Euler–Rayleigh sums for a confined well in three dimensions

(a) A particle in three dimensions is kept in r < 1, with ∂ψ/∂n = −4ψ at r = 1. It has H = p² − λv, with ħ = 1 and v = 1 − r³. Enclose the coupling λ₁ above which it has a negative level. Also bound the next such coupling λ₂ with the same symmetry.
(b) Enclose the coupling λ₁ above which it has a negative level with angular momentum ℓ = 1. The rest is as in (a).

Bounds are rounded outwards (lower ones down, upper ones up). Gaps and percentages come from the rounded numbers as printed.

(a) The lowest state f is radial. Here ∇²f = f″ + 2f′/r, with weight r². The wall sets f′(1) = −4f(1). The regular solution of −∇²f = λvf is Σ(−λ)ᵏfₖ, with f₀ = 1, and each rⁿ in vfₖ puts rⁿ⁺²/((n + 2)(n + 3)) into fₖ₊₁. With cₖ = fₖ(1) + fₖ′(1)/4, Σ(−λ)ᵏcₖ is entire of order ½ and equals Π(1 − λ/λⱼ). Newton's identities give sₖ = Σλⱼ⁻ᵏ, and sₖ^(−1/k) < λ₁ < sₖ₋₁/sₖ.

Order 1:
  f₁ = r²/6 − r⁵/30
  c₁ = 1/4 − 3/40 = 7/40
  s₁ = c₁ = 7/40
so λ₁ ≥ 5.71.

Order 2:
  f₂ = r⁴/120 − r⁷/280 + r¹⁰/3300
  c₂ = 1/60 − 11/1120 + 7/6600 = 487/61600
  s₂ = c₁s₁ − 2c₂ = 49/1600 − 487/30800 = 73/4928
so λ₁ ≥ 8.21 and λ₁ ≤ 11.82.

Order 3:
  f₃ = r⁶/5040 − r⁹/7560 + 179r¹²/7207200 − r¹⁵/792000
  c₃ = 1/2016 − 13/30240 + 179/1801800 − 19/3168000 = 137933/864864000
  s₃ = c₁s₂ − c₂s₁ + 3c₃ = 73/28160 − 487/352000 + 137933/288288000 = 194567/115315200
so λ₁ ≥ 8.399 and λ₁ ≤ 8.78.

So 8.399 ≤ λ₁ ≤ 8.780, a gap of 4.5% of λ₁ itself. Numerically (uncertified) λ₁ ≈ 8.4249. On the same scale the lower bounds 5.710, 8.210 and 8.399 miss it by 32%, 2.6% and 0.31%, and the upper bounds 11.820 and 8.780 by 40% and 4.2%.

Removing the first term from s₂, which works best, gives λ₂ ≥ (73/4928 − 1/8.78²)^(−1/2) ≥ 23.3, against about 41.6 (uncertified).

(b) Writing ψ = rYf(r), with Y a spherical harmonic, makes f a radial function in 5 dimensions, with ∇²f = f″ + 4f′/r and weight r⁴. The wall sets f′(1) = −5f(1). The regular solution of −∇²f = λvf is Σ(−λ)ᵏfₖ, with f₀ = 1, and each rⁿ in vfₖ puts rⁿ⁺²/((n + 2)(n + 5)) into fₖ₊₁. With cₖ = fₖ(1) + fₖ′(1)/5, Σ(−λ)ᵏcₖ is entire of order ½ and equals Π(1 − λ/λⱼ).

Order 1:
  f₁ = r²/10 − r⁵/40
  c₁ = 7/50 − 1/20 = 9/100
  s₁ = c₁ = 9/100
so λ₁ ≥ 11.11.

Order 2:
  f₂ = r⁴/280 − r⁷/560 + r¹⁰/5200
  c₂ = 9/1400 − 3/700 + 3/5200 = 99/36400
  s₂ = c₁s₁ − 2c₂ = 81/10000 − 99/18200 = 2421/910000
so λ₁ ≥ 19.3 and λ₁ ≤ 33.9.

Order 3:
  f₃ = r⁶/15120 − r⁹/20160 + r¹²/91000 − r¹⁵/1404000
  c₃ = 11/75600 − 1/7200 + 17/455000 − 1/351000 = 2021/49140000
  s₃ = c₁s₂ − c₂s₁ + 3c₃ = 21789/91000000 − 891/3640000 + 2021/16380000 = 24169/204750000
so λ₁ ≥ 20.38 and λ₁ ≤ 22.54.

So 20.38 ≤ λ₁ ≤ 22.54, a gap of 10% of λ₁ itself. Numerically (uncertified) λ₁ ≈ 20.606. On the same scale the lower bounds 11.11, 19.30 and 20.38 miss it by 46%, 6.3% and 1.1%, and the upper bounds 33.90 and 22.54 by 65% and 9.4%.

Removing the first term from s₂, which works best, gives λ₂ ≥ (2421/910000 − 1/22.54²)^(−1/2) ≥ 38, against about 67.2 (uncertified).